Effective mass along ∇y from the ground state's density, in a monoclinic lattice with space group Pm

In the infinite continuum, H = −∇² + (∇²√ρ)/√ρ has ground state √ρ, where

ρ = 1 + 0.15 C₁ + 0.1 C₂ + 0.3 C₃ + 0.3 C₄
C₁ = cos y
C₂ = cos x
C₃ = sin x cos y
C₄ = sin z

The coordinates are the phases of the reciprocal basis vectors, in which ∇² = ∂x² + 0.5∂x∂z + 0.75∂y² + 2∂z². For small k along ∇y the lowest band is φ|k|². Bound φ = m/m*, which is also a mean-field condensate's superfluid fraction at this density.

Bounds are rounded outwards (lower ones down, upper ones up). Percentages come from the printed numbers.

For periodic u, the state √ρ exp(iκ(y + u)) has energy κ²J, where J = ⟨ρ|∇(y + u)|²⟩ is a mean over the cell. The best u is exact to order κ², so φ = min J/0.75. Subdividing the cell proves 0.23 ≤ ρ ≤ 1.77, so φ ≥ 0.23. By Cauchy–Schwarz, any conserved current also gives a lower bound. A uniform one gives φ ≥ 1/⟨1/ρ⟩ ≥ 0.89, and straight streamlines (Leggett) the mean of each line's harmonic mean, φ ≥ 0.96. At fixed y, ρ averages to 1 + 0.15 cos y, so the best u(y) gives the harmonic mean of that, φ ≤ 0.989.

Any u has a residual r = ∇·ρ∇(y + u), and correcting it would lower J by exactly ⟨r (−∇·ρ∇)⁻¹ r⟩. Replacing ρ there by its extremes puts the minimum between J − R/0.23 and J − R/1.77, where R = ⟨r (−∇²)⁻¹ r⟩. These ten waves are needed, with −∇²f = tf:

wave | t | mean square
f₁ = sin y | 0.75 | 1/2
f₂ = sin x sin y | 1.75 | 1/4
f₃ = cos x sin y | 1.75 | 1/4
f₄ = sin y sin z | 2.75 | 1/4
f₅ = sin 2y | 3 | 1/2
f₆ = cos(x − z) sin y | 3.25 | 1/4
f₇ = sin x sin 2y | 4 | 1/4
f₈ = cos(x + z) sin y | 4.25 | 1/4
f₉ = sin 2x sin y | 4.75 | 1/4
f₁₀ = cos 2x sin 2y | 7 | 1/4

∇y·∇C₁ = −0.75 f₁, ∇y·∇C₂ = 0, ∇y·∇C₃ = −0.75 f₂ and ∇y·∇C₄ = 0. So u = 0 has r = −0.1125 f₁ − 0.225 f₂ and R = 0.1125²×(1/2)/0.75 + 0.225²×(1/4)/1.75 ≈ 0.01567, giving 0.909 ≤ φ ≤ 0.989, which gains nothing from below. Next vary u in f₁ and f₂.

−∇·(C₁∇f₁) = (3/4) f₅
−∇·(C₂∇f₁) = (3/4) f₃
−∇·(C₃∇f₁) = (3/4) f₇
−∇·(C₄∇f₁) = (3/4) f₄
−∇·(C₁∇f₂) = (5/4) f₇
−∇·(C₂∇f₂) = (11/8) f₉
−∇·(C₃∇f₂) = (3/8) f₅ − (7/8) f₁₀
−∇·(C₄∇f₂) = (3/4) f₆ − f₈

With coefficients c₁ and c₂, J = 0.75 + 0.1125 c₁ + 0.1125 c₂ + 0.375 c₁² + 0.4375 c₂². Near its minimum, u = −0.15 f₁ − 0.13 f₂ has J ≈ 0.73433 and
r = 0.0025 f₂ + 0.01125 f₃ + 0.03375 f₄ + 0.0315 f₅ + 0.02925 f₆ + 0.058125 f₇ − 0.039 f₈ + 0.017875 f₉ − 0.034125 f₁₀.
Then R ≈ 0.000713 (its largest parts being 30% from f₇, 23% from f₅ and 15% from f₄), so 0.9749 ≤ φ ≤ 0.9786. The best u has the symmetry of ∇y·∇ρ, and all such waves up to a cutoff give:

symmetrized waves in u | J/0.75 ≤ | φ ≥ | φ ≤ | width/(1 − φ) | time
3 with t ≤ 1.75 | 0.9791 | 0.9750 | 0.9786 | 16% | 2 ms
8 with t ≤ 3.25 | 0.9787 | 0.9763 | 0.9784 | 9.5% | 10 ms
18 with t ≤ 5.5 | 0.97815 | 0.97765 | 0.97808 | 2.0% | 1 ms
41 with t ≤ 9.75 | 0.978024 | 0.977941 | 0.978013 | 0.33% | 1 ms
92 with t ≤ 15.75 | 0.9779998 | 0.9779918 | 0.9779987 | 0.031% | 8 ms
203 with t ≤ 26 | 0.97799721 | 0.97799657 | 0.97799713 | 0.0025% | 14 ms

So 1.02249788 ≤ m*/m ≤ 1.02249848. Second order in ρ − 1 gives 1 − 0.01567/0.75, which is provably too high, by about 5.0% of 1 − φ. Along ∇x, φ lies in [0.9796, 0.9797], so that direction is lighter. Along ∇z, φ lies in [0.9519, 0.9520], so that direction is heavier.

Changing the modulation gives:

ρ | second order | certified φ
1 + 0.075 C₁ + 0.05 C₂ + 0.15 C₃ + 0.15 C₄ | 0.9948 | [0.9947, 0.9948]
1 + 0.1 C₂ + 0.3 C₃ + 0.3 C₄ | 0.9904 | [0.9899, 0.9900]
1 + 0.15 C₁ + 0.3 C₃ + 0.3 C₄ | 0.9791 | [0.9780, 0.9781]
1 + 0.15 C₁ + 0.1 C₂ + 0.3 C₄ | 0.9888 | [0.9885, 0.9886]
1 + 0.15 C₁ + 0.1 C₂ + 0.3 C₃ | 0.9791 | [0.9784, 0.9785]